Lehmann's bounds on three ¹A₁g levels of two electrons on six charges 5/4 (regular octahedron, R = 1.5 bohr)

Two electrons move in the continuum around fixed point charges: X(1) and X(2) are the poles of a regular octahedron with every edge R, and X(3), X(4), X(5) and X(6) go round its equator, where R = 1.5. In atomic units Ĥ = h₁ + h₂ + 1/r₁₂, with h = −∇²/2 − (5/4)/r_X(1) − (5/4)/r_X(2) − (5/4)/r_X(3) − (5/4)/r_X(4) − (5/4)/r_X(5) − (5/4)/r_X(6). Energies omit the Coulomb energy among the centres, 12·(25/16)/1.5 + 3·(25/16)/2.121 ≈ 14.710. The point group is Oh, with X(1) at (0, 1.06, 0) and the others placed by symmetry. In the sector ¹A₁g (totally symmetric), the levels are E₀ ≤ E₁ ≤ …, with each multiplet counted once. Enclose the lowest few together.

Energy bounds are rounded outwards (lower ones and ρ down, upper ones up), and certified gaps are rounded up. Heights above E₀ and their percentages come from the printed bounds.

The states of h below −1.26 are counted by the eigenvalues above 1 of its Birman–Schwinger kernel. Expanding that in 1710 Sturmians, with a bound on the rest, shows that eigenvalue number 30 is at most 0.957, so there are only 29: 3×a₁g + 4×t₁u + 2×eg + 2×t₂g + t₂u + a₂u. Gaussian orbitals |i⟩ approximate those, and a₁g + t₂g more, marked °, allow for correlation. Bounds on their residuals prove h ≥ Σ eᵢ|i⟩⟨i| − 1.26(1 − P), where P projects on all 33. These are the main ones used below, with their radius about the centre of charge and their e:

orbital | √⟨r²⟩ | e
1a₁g | 1.04 | −5.573
1t₁u | 1.33 | −4.227
1eg | 1.59 | −3.162
2a₁g | 2.01 | −2.852
2t₁u | 2.6 | −2.171
3a₁g | 3.5 | −1.691
4a₁g° | 2.6 | −0.953

Without repulsion a configuration has its bare energy, the sum of its e. A state with an electron outside P is only known to lie above −5.573 − 1.26 = −6.833, a ceiling on every bound from these orbitals. Bazley's projection restores part of the repulsion: by Cauchy–Schwarz, 1/r₁₂ is at least the operator that is (Q r₁₂ Q)⁻¹ on a set Q of configurations and 0 elsewhere, so that replacement lowers every level.

Alone in Q, a configuration is lifted by 1/⟨r₁₂⟩, which is less than its true ⟨1/r₁₂⟩, while the others stay at their bare energies. The lowest few are:

sector | configuration | bare | ⟨r₁₂⟩ | bare + 1/⟨r₁₂⟩ | ⟨1/r₁₂⟩
¹A₁g | (1a₁g)² | −5.573 − 5.573 = −11.146 | 1.363 | −10.41 | 0.931
¹A₁g | (1t₁u)² | −4.227 − 4.227 = −8.454 | 1.675 | −7.86 | 0.887
¹A₁g | 1a₁g 2a₁g | −5.573 − 2.852 = −8.425 | 2.057 | −7.94 | 0.692
¹A₁g | 1a₁g 3a₁g | −5.573 − 1.691 = −7.264 | 3.355 | −6.97 | 0.424
¹A₁g | 1a₁g 4a₁g° | −5.573 − 0.953 = −6.526 | 2.399 | −6.11 | 0.719
¹A₁g | 1t₁u 2t₁u | −4.227 − 2.171 = −6.398 | 2.651 | −6.02 | 0.564
¹A₁g | (1eg)² | −3.162 − 3.162 = −6.324 | 2.039 | −5.83 | 0.713

That projection supplies a ρ ≤ Eₙ. Take the lowest n Ritz functions ψ of K correlated Gaussians, with upper bounds λ and residuals r = (Ĥ − λ)ψ. If their matrix of (Ĥ − x)(Ĥ − ρ) has k negative eigenvalues, then at least k levels lie between x and ρ, so Eₙ₋ₖ > x. That is Lehmann's bound. Even with half its kinetic energy, h is certified to stay above −6.4. So with T the electrons' kinetic energy and any s > 0, Ĥ + c ≥ (T + s)/2 for c = 12.8 + s/2. Dividing the product by Ĥ + c gives a weighted bound, in which (ρ + c)μ takes the place of ‖r‖² when x is near λ, for a certified μ ≥ 2⟨r|(T + s)⁻¹|r⟩. For comparison, "one by one" estimates the gap from applying that to single functions from the top down, each taking as its ρ the better of the result for the level above and Bazley's bound on it.

¹A₁g has 4·5/2 (a₁g⊗a₁g) + 4·5/2 (t₁u⊗t₁u) + 2·3/2 (eg⊗eg) + 3·4/2 (t₂g⊗t₂g) + 1·2/2 (t₂u⊗t₂u) + 1·2/2 (a₂u⊗a₂u) = 31 configurations. With Q made from the lowest orbitals:

orbitals | size of Q | E₀ ≥ | E₁ ≥ | E₂ ≥ | E₃ ≥
1 | 1 | −10.413 | −8.454 | −8.425 | −7.264
4 | 2 | −10.372 | −8.425 | −7.799 | −7.264
6 | 3 | −10.369 | −8.425 | −7.771 | −7.264
7 | 5 | −10.345 | −7.918 | −7.741 | −7.264
13 | 8 | −10.338 | −7.897 | −7.719 | −7.264
21 | 14 | −10.336 | −7.896 | −7.713 | −7.264
29 | 24 | −10.328 | −7.871 | −7.701 | −6.928
30 | 28 | −10.319 | −7.851 | −7.693 | −6.896
33 | 31 | −10.317 | −7.849 | −7.684 | −6.896

Take n = 3, ρ = −6.896, s = 2 and c = 13.8. In brackets is each Ritz value's gap to its weighted lower bound, with both rounded outwards:

K | λ₀ | λ₁ | λ₂ | seconds
3 | −10.190 (0.346) | −7.707 (1.743) | −7.501 (1.558) | 1.5
6 | −10.250 (0.143) | −7.771 (0.625) | −7.579 (0.623) | 4.5
12 | −10.276 (0.023) | −7.790 (0.193) | −7.613 (0.204) | 12
24 | −10.2801 (0.0043) | −7.800 (0.019) | −7.622 (0.041) | 37
48 | −10.28080 (0.00055) | −7.8014 (0.0029) | −7.6240 (0.0049) | 130

At K = 48, the certified gaps compare with the estimates from the matrix's diagonal alone:

level | ‖r‖²/(ρ − λ) | unweighted gap | μ(ρ + c)/(ρ − λ) | weighted gap | one by one
E₀ | 0.229/3.38480 ≈ 0.068 | 0.070 | 0.000263·6.904/3.38480 ≈ 0.00054 | 0.00055 | 0.00064
E₁ | 0.199/0.9054 ≈ 0.22 | 0.31 | 0.000360·6.904/0.9054 ≈ 0.0027 | 0.0029 | 0.013
E₂ | 0.334/0.7280 ≈ 0.46 | 0.38 | 0.000502·6.904/0.7280 ≈ 0.0048 | 0.0049 | 0.0048

level | leading configurations (uncertified) | best enclosure | height above E₀
E₀ | (1a₁g)² 98% | [−10.28135, −10.28080] | —
E₁ | 1a₁g 2a₁g 92% | [−7.8043, −7.8014] | [2.47650, 2.47995] (±0.070%)
E₂ | (1t₁u)² 93% | [−7.6289, −7.6240] | [2.65190, 2.65735] (±0.10%)